Spectral gap of a quantum graph with 13 vertices and 16 wires

The wires are AB, CD, CE, GI of length 1; AF, BC, FI, GH, JM of length 2; AK, BE, CF, DJ, DL, EG, IJ of length 4. The Hamiltonian is −d²/dx², with ψ continuous and outgoing slopes that add up to zero at each vertex, so λ₁ = 0. Bound the gap λ₂. How far does it fall when a wire is cut at its midpoint?

Bounds are rounded outwards (lower ones down, upper ones up). Percentages and ratios come from the printed bounds.

Cutting AK, DL, GH or JM disconnects the graph, so rearrangement compares it only with an interval of the same length 42 (Nicaise): λ₂ ≥ π²/1764 ≥ 0.00559.

From above, take ψ linear on each wire, with A = 5, B = 4, C = 1, D = −2, E = 1, F = 2, G = −1, H = −1, I = −1, J = −7, K = 10, L = −4, M = −8.

wire | ℓ | ∫ψ′² | ∫ψ | ∫ψ²
AB | 1 | 1 | 9/2 | 61/3
AF | 2 | 9/2 | 7 | 26
AK | 4 | 25/4 | 30 | 700/3
BC | 2 | 9/2 | 5 | 14
BE | 4 | 9/4 | 10 | 28
CD | 1 | 9 | −1/2 | 1
CE | 1 | 0 | 1 | 1
CF | 4 | 1/4 | 6 | 28/3
DJ | 4 | 25/4 | −18 | 268/3
DL | 4 | 1 | −12 | 112/3
EG | 4 | 1 | 0 | 4/3
FI | 2 | 9/2 | 1 | 2
GH | 2 | 0 | −2 | 2
GI | 1 | 0 | −1 | 1
IJ | 4 | 9 | −16 | 76
JM | 2 | 1/2 | −15 | 338/3
all | 42 | 50 | 0 | 1964/3

Its mean is zero, so λ₂ ≤ 50/(1964/3) = 75/982 ≤ 0.07638.

On all such functions, ∫ψ′² − 0.075∫ψ² has the diagonal (1.575, 1.575, 2.55, 1.275, 1.275, 1.05, 1.575, 0.45, 1.575, 0.75, 0.15, 0.15, 0.45) and the off-diagonals −1.0125 for ℓ = 1, −0.525 for ℓ = 2 and −0.3 for ℓ = 4. Of its pivots 1.58, 0.924, 2.25, 0.820, 0.211, −0.655, 1.96, 0.309, 1.86, 0.809, 0.092, 0.060, 0.0028, one is negative, so these functions' gap exceeds 0.075. The rest of a general ψ vanishes at the vertices, adds its energy without a cross term, and costs at least π²/16. By Cauchy–Schwarz, 1/λ₂ ≤ 1/0.075 + 16/π², so λ₂ ≥ 0.06686. Dividing the wires into equal elements, the same two arguments give:

length | nodes | lower | upper | width/upper | time
1 | 39 | 0.06973 | 0.07023 | 0.71% | 2 ms
1/2 | 81 | 0.06979 | 0.06993 | 0.20% | 4 ms
1/4 | 165 | 0.069814 | 0.069845 | 0.044% | 20 ms
1/8 | 333 | 0.0698181 | 0.0698259 | 0.011% | 90 ms

On a wire of length ℓ, a solution of energy k² is fixed by its end values, which allows an exact count. The number of levels below k² is Σ⌊kℓ/π⌋ plus the number of negative Gaussian pivots of the vertex matrix with diagonal Σ cot kℓ and off-diagonals −1/sin kℓ.

Here every kℓ is below π, so only the pivots count.

k | pivots, A to M | count
0.26423 | 5.97, 3.52, 8.55, 3.11, 0.816, −2.32, 7.54, 1.19, 7.24, 3.08, 0.342, 0.216, 9.4×10⁻⁵ | 1
0.26424 | 5.97, 3.52, 8.55, 3.11, 0.816, −2.32, 7.53, 1.19, 7.23, 3.08, 0.342, 0.216, −0.00015 | 2

The count alone gives 0.0698174 ≤ λ₂ ≤ 0.0698228, and its lower bound is 12 times the first one. The elements' best lower bound is sharper, so in all 0.0698181 ≤ λ₂ ≤ 0.0698228.

A cut only removes a constraint, so it cannot raise λ₂. The same count is repeated for each wire that lies on a loop.

cut | trial ψ at its vertices | new λ₂ ≥ | new λ₂ ≤ | change of midpoint
IJ | −1, −7 | 0.033787 | 0.033788 | −52%
DJ | −2, −7 | 0.033171 | 0.033172 | −52%
AF | 5, 2 | 0.047472 | 0.047474 | −32%
BC | 4, 1 | 0.055203 | 0.055204 | −21%
BE | 4, 1 | 0.065269 | 0.065270 | −6.5%
CD | 1, −2 | 0.017111 | 0.017112 | −75%
FI | 2, −1 | 0.040708 | 0.040709 | −42%
EG | 1, −1 | 0.054136 | 0.054138 | −22%
AB | 5, 4 | 0.043686 | 0.043687 | −37%
CF | 1, 2 | 0.066618 | 0.066619 | −4.6%
CE | 1, 1 | 0.062173 | 0.062174 | −11%
GI | −1, −1 | 0.045157 | 0.045158 | −35%

Among these, the largest fall is 75%, for CD.